From DQ towards DQG, one inequality at a time: cis-hex-3-ene-1,5-diyne (C₆H₄) with C3–C4 at 1.6 Å, (8e, 8o)

The model geometry is planar C2v, with these bond lengths in Å: C1–C2, C5–C6 1.20; C2–C3, C4–C5 1.41; C3–C4 1.33; C1–H1, C6–H4 1.05; C3–H2, C4–H3 1.09. Angles: C2–C1–H1 180°, C1–C2–C3 180°, C4–C5–C6 180°, C5–C6–H4 180°, H2–C3–C4 121°, C2–C3–C4 124°. Dihedral: C2–C3–C4–C5 0°. From there C3–C4 is set to 1.6 Å, the pieces moving rigidly. H is the Coulomb Hamiltonian of 8 electrons in the 8 natural orbitals of a ¹A₁ CASSCF/6-31G solution, with 16 inner orbitals (7 a₁, 1 a₂, 1 b₁, 7 b₂) kept full. This finite model is defined by its integrals in double precision, and its lower bounds say nothing about the continuum.

Orbitals (C2v labels; main atomic weights):
1 (a₁): σ(C–C, C–H); H2/H3 1s 39%, C3/C4 2p 34%
2 (b₂): σ(C3–H2, C4–H3); H2/H3 1s 44%, C3/C4 2p 37%
3 (a₁): σ(C3–C4); C3/C4 2p 77%, C3/C4 2s 18%
4 (b₁): π(C3–C4); C3/C4 2p 92%
5 (a₂): π*(C3–C4); C3/C4 2p 92%, C1/C6 2p 8%
6 (b₂): σ*(C3–C4); C3/C4 2p 50%, C3/C4 2s 44%
7 (a₁): σ*(C3–H2, C4–H3); H2/H3 1s 56%, C3/C4 2p 24%
8 (b₂): σ*(C3–H2, C4–H3); H2/H3 1s 53%, C3/C4 2p 39%

The determinant Φ with occupations |22220000⟩ lies at −229.2438 hartree. E is H's lowest singlet eigenvalue, in millihartree (mEh) from there, and −E will be called the correlation energy. Starting from the DQ lower bound, how much does each short violated inequality of type G buy?

Energy bounds are rounded outwards (lower ones down, upper ones up). The gaps and percentages that follow come from the printed numbers.

⟨H⟩ is linear in the one- and two-electron density matrices (the moments), so its minimum under conditions that every state obeys is a lower bound, here certified in interval arithmetic. The minimizing moments are called the optimum. With annihilators a, occupations n = a†a and their total N, ⟨B†B⟩ ≥ 0 for any linear combination B of monomials aa (D), a†a† (Q) or a†a (G). The moments are spin-invariant, and obey the sum rules ⟨X(N − 8)⟩ = ⟨XS_z⟩ = 0 for X = 1 or a†a.

Full CI (480 ¹A₁ functions) gives a state Ψ with the leading weights |22220000⟩ 0.894, |22202000⟩ 0.057, |22111100⟩ 0.015, |22020200⟩ 0.0061, |11220011⟩ 0.0060, |21211010⟩ 0.0020 and occupations 1.980, 1.979, 1.963, 1.858, 0.142, 0.038, 0.021, 0.019. Ψ proves E ≤ −121.26 and is numerically exact, so a lower bound's gap to that is its own slack. DQ gives E ≥ −1202.1, a gap of 891% of the correlation energy, and DQG gives E ≥ −133.07 (9.7%, in 0.2 s). Each step below finds a few monomials that expose a violation in the last optimum, imposes the condition on all their combinations (a small block of its matrix), and minimizes again. Progress is given as a share of the way from DQ to DQG. Moments are uncertified, and those of the DQ optimum include the occupations 1.000, 1.000, 1.000, 1.000, 1.000, 1.000, 1.000, 1.000.

Step 1. The optimum violates G on orbitals 1 [σ(C–C, C–H)], 4 [π(C3–C4)] and 7 [σ*(C3–H2, C4–H3)]. Take B₁ = a†₄↑a₇↑ and B₂ = a†₄↑a₁↑.
rounded mean of | Ψ | DQ
B₁†B₁ = (1−n₄↑)n₇↑ = n₇↑ − n₄↑n₇↑ | 0.001 | −0.162
B₂†B₂ = n₁↑(1−n₄↑) = n₁↑ − n₁↑n₄↑ | 0.070 | −0.256
B₁†B₂ = (1 − n₄↑)a†₇↑a₁↑ | −0.001 | −0.707
The last column's −0.256 for B₂ is already impossible, and the cross term makes it worse. For B = B₁ + B₂, ⟨B†B⟩ = −0.162 − 0.256 − 2×0.707 = −1.832, against 0.069 in Ψ. Then E ≥ −1181.6, up by 20.5, and 1.9% of the way.

Step 2. The optimum violates G on orbitals 3 [σ(C3–C4)], 6 [σ*(C3–C4)] and 7, 8 [σ*(C3–H2, C4–H3)]. Take B₁ = a†₃↑a₆↑ and B₂ = a†₇↓a₈↓.
rounded mean of | Ψ | after step 1
B₁†B₁ = (1−n₃↑)n₆↑ = n₆↑ − n₃↑n₆↑ | 0.015 | 0.284
B₂†B₂ = (1−n₇↓)n₈↓ = n₈↓ − n₇↓n₈↓ | 0.010 | −0.235
B₁†B₂ = a†₆↑a₃↑a†₇↓a₈↓ = a†₆↑a†₇↓a₈↓a₃↑ | 0.000 | 0.809
The last column's −0.235 for B₂ is already impossible, and the cross term makes it worse. For B = B₁ − B₂, ⟨B†B⟩ = 0.284 − 0.235 − 2×0.809 = −1.569, against 0.025 in Ψ. Then E ≥ −1177.8, up by 3.8, and 2.3% of the way.

Step 3. The optimum violates G on orbitals 1 [σ(C–C, C–H)], 5 [π*(C3–C4)] and 7 [σ*(C3–H2, C4–H3)]. Take B₁ = a†₇↑a₅↓ and B₂ = a†₁↑a₅↓.
rounded mean of | Ψ | after step 2
B₁†B₁ = n₅↓(1−n₇↑) = n₅↓ − n₅↓n₇↑ | 0.069 | 0.012
B₂†B₂ = (1−n₁↑)n₅↓ = n₅↓ − n₁↑n₅↓ | 0.001 | −0.197
B₁†B₂ = −n₅↓a†₁↑a₇↑ | 0.001 | −0.568
The last column's −0.197 for B₂ is already impossible, and the cross term makes it worse. For B = B₁ + B₂, ⟨B†B⟩ = 0.012 − 0.197 − 2×0.568 = −1.321, against 0.072 in Ψ. Then E ≥ −1157.2, up by 20.6, and 4.2% of the way.

Step 4. The optimum violates G on orbitals 1 [σ(C–C, C–H)], 3 [σ(C3–C4)] and 7 [σ*(C3–H2, C4–H3)]. Take B₁ = a†₃↑a₇↓ and B₂ = a†₃↑a₁↓.
rounded mean of | Ψ | after step 3
B₁†B₁ = (1−n₃↑)n₇↓ = n₇↓ − n₃↑n₇↓ | 0.001 | 0.028
B₂†B₂ = n₁↓(1−n₃↑) = n₁↓ − n₁↓n₃↑ | 0.017 | −0.138
B₁†B₂ = (1 − n₃↑)a†₇↓a₁↓ | 0.000 | 0.543
The last column's −0.138 for B₂ is already impossible, and the cross term makes it worse. For B = B₁ − B₂, ⟨B†B⟩ = 0.028 − 0.138 − 2×0.543 = −1.196, against 0.018 in Ψ. Then E ≥ −1148.9, up by 8.3, and 5.0% of the way.

Step 5. The optimum violates G on orbitals 1 [σ(C–C, C–H)], 2 [σ(C3–H2, C4–H3)], 3 [σ(C3–C4)] and 6 [σ*(C3–C4)]. Take B₁ = a†₁↑a₃↓ and B₂ = a†₂↑a₆↓.
rounded mean of | Ψ | after step 4
B₁†B₁ = (1−n₁↑)n₃↓ = n₃↓ − n₁↑n₃↓ | 0.009 | 0.230
B₂†B₂ = (1−n₂↑)n₆↓ = n₆↓ − n₂↑n₆↓ | 0.001 | 0.136
B₁†B₂ = a†₃↓a₁↑a†₂↑a₆↓ = −a†₂↑a†₃↓a₆↓a₁↑ | 0.000 | 0.733
In the last column the cross term's size exceeds the Cauchy–Schwarz limit √(0.230×0.136) = 0.177. For B = B₁ − B₂, ⟨B†B⟩ = 0.230 + 0.136 − 2×0.733 = −1.100, against 0.010 in Ψ. Then E ≥ −1125.4, up by 23.5, and 7.2% of the way.

Step 6. The optimum violates G on orbitals 4 [π(C3–C4)] and 5 [π*(C3–C4)]. For B = a†₄↑a₅↑, B†B = (1−n₄↑)n₅↑ = n₅↑ − n₄↑n₅↑ has the mean 0.068 in Ψ, but −0.407 in that optimum. Then E ≥ −1115.9, up by 9.5, and 8.1% of the way.

Step 7. The optimum violates G on orbitals 2 [σ(C3–H2, C4–H3)], 3 [σ(C3–C4)] and 7 [σ*(C3–H2, C4–H3)]. Take B₁ = a†₇↑a₂↑ and B₂ = a†₃↑a₂↑.
rounded mean of | Ψ | after step 6
B₁†B₁ = n₂↑(1−n₇↑) = n₂↑ − n₂↑n₇↑ | 0.984 | 0.191
B₂†B₂ = n₂↑(1−n₃↑) = n₂↑ − n₂↑n₃↑ | 0.018 | −0.080
B₁†B₂ = −n₂↑a†₃↑a₇↑ | 0.000 | −0.391
The last column's −0.080 for B₂ is already impossible, and the cross term makes it worse. For B = B₁ + B₂, ⟨B†B⟩ = 0.191 − 0.080 − 2×0.391 = −0.671, against 1.002 in Ψ. Then E ≥ −1113.9, up by 2.0, and 8.3% of the way.

Step 8. The optimum violates G on orbitals 2 [σ(C3–H2, C4–H3)], 4 [π(C3–C4)] and 6 [σ*(C3–C4)]. Take B₁ = a†₄↑a₂↓ and B₂ = a†₄↑a₆↓.
rounded mean of | Ψ | after step 7
B₁†B₁ = n₂↓(1−n₄↑) = n₂↓ − n₂↓n₄↑ | 0.069 | 0.129
B₂†B₂ = (1−n₄↑)n₆↓ = n₆↓ − n₄↑n₆↓ | 0.007 | −0.087
B₁†B₂ = (1 − n₄↑)a†₂↓a₆↓ | 0.000 | 0.348
The last column's −0.087 for B₂ is already impossible, and the cross term makes it worse. For B = B₁ − B₂, ⟨B†B⟩ = 0.129 − 0.087 − 2×0.348 = −0.654, against 0.076 in Ψ. Then E ≥ −1099.0, up by 14.9, and 9.6% of the way.

Step 9. The optimum violates G on orbitals 4 [π(C3–C4)] and 5 [π*(C3–C4)]. Take B₁ = a†₅↓a₄↓ and B₂ = a†₄↑a₅↑.
rounded mean of | Ψ | after step 8
B₁†B₁ = n₄↓(1−n₅↓) = n₄↓ − n₄↓n₅↓ | 0.926 | 0.000
B₂†B₂ = (1−n₄↑)n₅↑ = n₅↑ − n₄↑n₅↑ | 0.068 | 0.000
B₁†B₂ = a†₄↓a₅↓a†₄↑a₅↑ = a†₄↑a†₄↓a₅↓a₅↑ | −0.234 | −0.512
In the last column B₁ has a mean square of about zero, which by Cauchy–Schwarz leaves no room for such a cross term. For B = B₁ + B₂, ⟨B†B⟩ = 0.000 + 0.000 − 2×0.512 = −1.024, against 0.526 in Ψ. Then E ≥ −1092.9, up by 6.1, and 10% of the way.

Step 10. The optimum violates G on orbitals 2 [σ(C3–H2, C4–H3)], 3 [σ(C3–C4)] and 8 [σ*(C3–H2, C4–H3)]. Take B₁ = a†₃↑a₂↓ and B₂ = a†₃↑a₈↓.
rounded mean of | Ψ | after step 9
B₁†B₁ = n₂↓(1−n₃↑) = n₂↓ − n₂↓n₃↑ | 0.017 | 0.096
B₂†B₂ = (1−n₃↑)n₈↓ = n₈↓ − n₃↑n₈↓ | 0.001 | 0.084
B₁†B₂ = (1 − n₃↑)a†₂↓a₈↓ | 0.000 | −0.395
In the last column the cross term's size exceeds the Cauchy–Schwarz limit √(0.096×0.084) = 0.090. For B = B₁ + B₂, ⟨B†B⟩ = 0.096 + 0.084 − 2×0.395 = −0.610, against 0.018 in Ψ. Then E ≥ −1081.4, up by 11.5, and 11% of the way.

Some later steps, taken in the same way:
step | type | the block's lowest eigenvalue | E ≥ | of the way | gap over −E
15 | G | −0.22 | −1051.4 | 14% | 767%
20 | G | −0.19 | −1019.3 | 17% | 741%
30 | G | −0.23 | −907.2 | 28% | 648%
40 | G | −0.091 | −851.2 | 33% | 602%

At step 10, withdrawing the block of step 1, 2, 3, 4, 5, 6, 7, 8, 9 or 10 would cost 33.7, 3.4, 0.1, 27.8, 7.7, under 0.1, 6.9, 17.0, 1.5 or 11.5 mEh. After step 40, the whole matrix still has an eigenvalue of −2.6 in G.